Quantum Max Cut on a graph with 7 vertices and 11 edges

On 7 qubits, hᵢⱼ = (1 − SWAPᵢⱼ)/2 projects on a singlet. Bound the top eigenvalue λ of Σ hᵢⱼ over the 11 edges 1–2, 1–7, 2–3, 3–4, 3–6, 3–7, 4–5, 4–6, 5–6, 5–7, 6–7.

Bounds are rounded outwards (lower ones down, upper ones up). Percentages come from the printed bounds, and the share of λ that the matching achieves is rounded down.

Any state's score bounds λ from below. A maximum cut, {1,3,5,6} | {2,4,7}, misses 3–6, 5–6, and scores 9/2 as a product state. Singlets on the matching 1–7, 3–6, 4–5 leave 1/4 on the other edges, and score 3 + 8/4 = 5.

From above, a star of d edges has Σh ≤ (d+1)/2, so the positive parts of 2⟨h⟩ − 1 form a fractional matching. Its dual, yᵢ + yⱼ ≥ 1 with y = 1/2 on every vertex, gives λ ≤ (11 + 3.5)/2 = 7.25.

Squares of Hermitian operators are nonnegative, and expand by h² = h and {hᵢⱼ, hᵢₖ} = (hᵢⱼ + hᵢₖ − hⱼₖ)/2. Images are under (1 2)(3 7)(4 5).
  (5 − 4h₁₂ − 3h₁₇)² = 25 − 18h₁₂ − 15h₁₇ − 6h₂₇, weight 9, 2 images
  (5 − 3(h₃₄ + h₄₅ + h₄₆))² = 25 − 12(h₃₄ + h₄₅ + h₄₆) − 4.5(h₃₅ + h₃₆ + h₅₆), weight 8, 2 images
  (10 − 4h₁₇ − 3h₃₇ − 5(h₅₇ + h₆₇))² = 100 − 38h₁₇ − 30h₃₇ − 45(h₅₇ + h₆₇) − 6h₁₃ − 10(h₁₅ + h₁₆) − 7.5(h₃₅ + h₃₆) − 12.5h₅₆, weight 5, 2 images
  (3 − 2(h₃₆ + h₃₇ + h₆₇))² = 9 − 6(h₃₆ + h₃₇ + h₆₇), weight 4
  (3 − 2(h₄₅ + h₄₆ + h₅₆))² = 9 − 6(h₄₅ + h₄₆ + h₅₆), weight 22
The weighted sum is ≥ 0, with constant 2×9×25 + 2×8×25 + 2×5×100 + 4×9 + 22×9 = 2084. Dropping non-edges, each coefficient of −h should reach 324:
  1–2: 2×9×18 = 324
  1–7, 2–3: 9×15 + 5×38 = 325
  3–4, 5–7: 8×12 + 5×45 = 321, short by 3 each
  3–6, 6–7: 8×4.5 + 5×7.5 + 5×45 + 4×6 = 322.5, short by 1.5 each
  3–7: 2×5×30 + 4×6 = 324
  4–5: 2×8×12 + 22×6 = 324
  4–6, 5–6: 8×12 + 8×4.5 + 5×12.5 + 22×6 = 326.5
Since h ≤ 1, λ ≤ (2084 + 9)/324 < 6.4599.

Diagonalization certifies 5.94424 ≤ λ ≤ 5.94425. Measured from the lower end, the stars are 22% off and these squares 8.7%. At level k of a hierarchy, a semidefinite program finds the best sum of squares of degree-k polynomials in Paulis or swaps:
  Pauli level 1 (12 moments): λ ≤ 8.3496, 40% off
  swap level 1 (69 moments): λ ≤ 6.0838, 2.3% off
  Pauli level 2 (69 moments): λ ≤ 6.0518, 1.8% off
  swap level 2 (125 moments, 0.7 s): λ ≤ 5.94425, <0.001% off

Uncertified ⟨h⟩ at swap level 1 (in brackets, the top eigenstate), for one edge of each symmetry class: 0.77 (0.73) on 1–2, 0.68 (0.69) on 1–7, 0.60 (0.62) on 3–4, 0.38 (0.31) on 3–6, 0.56 (0.62) on 3–7, 0.75 (0.82) on 4–5, 0.34 (0.27) on 4–6. The relaxation puts 7.668 on the 21 pairs within {1…7}, where a total spin ≥ 1/2 allows (7 − 1)(7 + 3)/8 = 7.5. That constraint alone gives 6.0092, closing 53% of the gap.

Total spin 7/2 scores 0. For each lower total spin S, the top eigenvalue, and its bound from swap level 1 with ⟨hS²⟩ = S(S+1)⟨h⟩ imposed:
  S = 5/2, irrep [6,1], dimension 7 − 1 = 6: x/2 ≈ 2.940, where x³ − 12x² + 45x − 53 = 0; bound 2.940
  S = 3/2, irrep [5,2], dimension 21 − 7 = 14: 4.853; bound 4.897
  S = 1/2, irrep [4,3], dimension 35 − 21 = 14: 5.944; bound 5.999
Only S = 1/2 has a bound reaching λ.

By the printed squares alone, the matching achieves 5/6.4599 ≥ 77.4% of λ.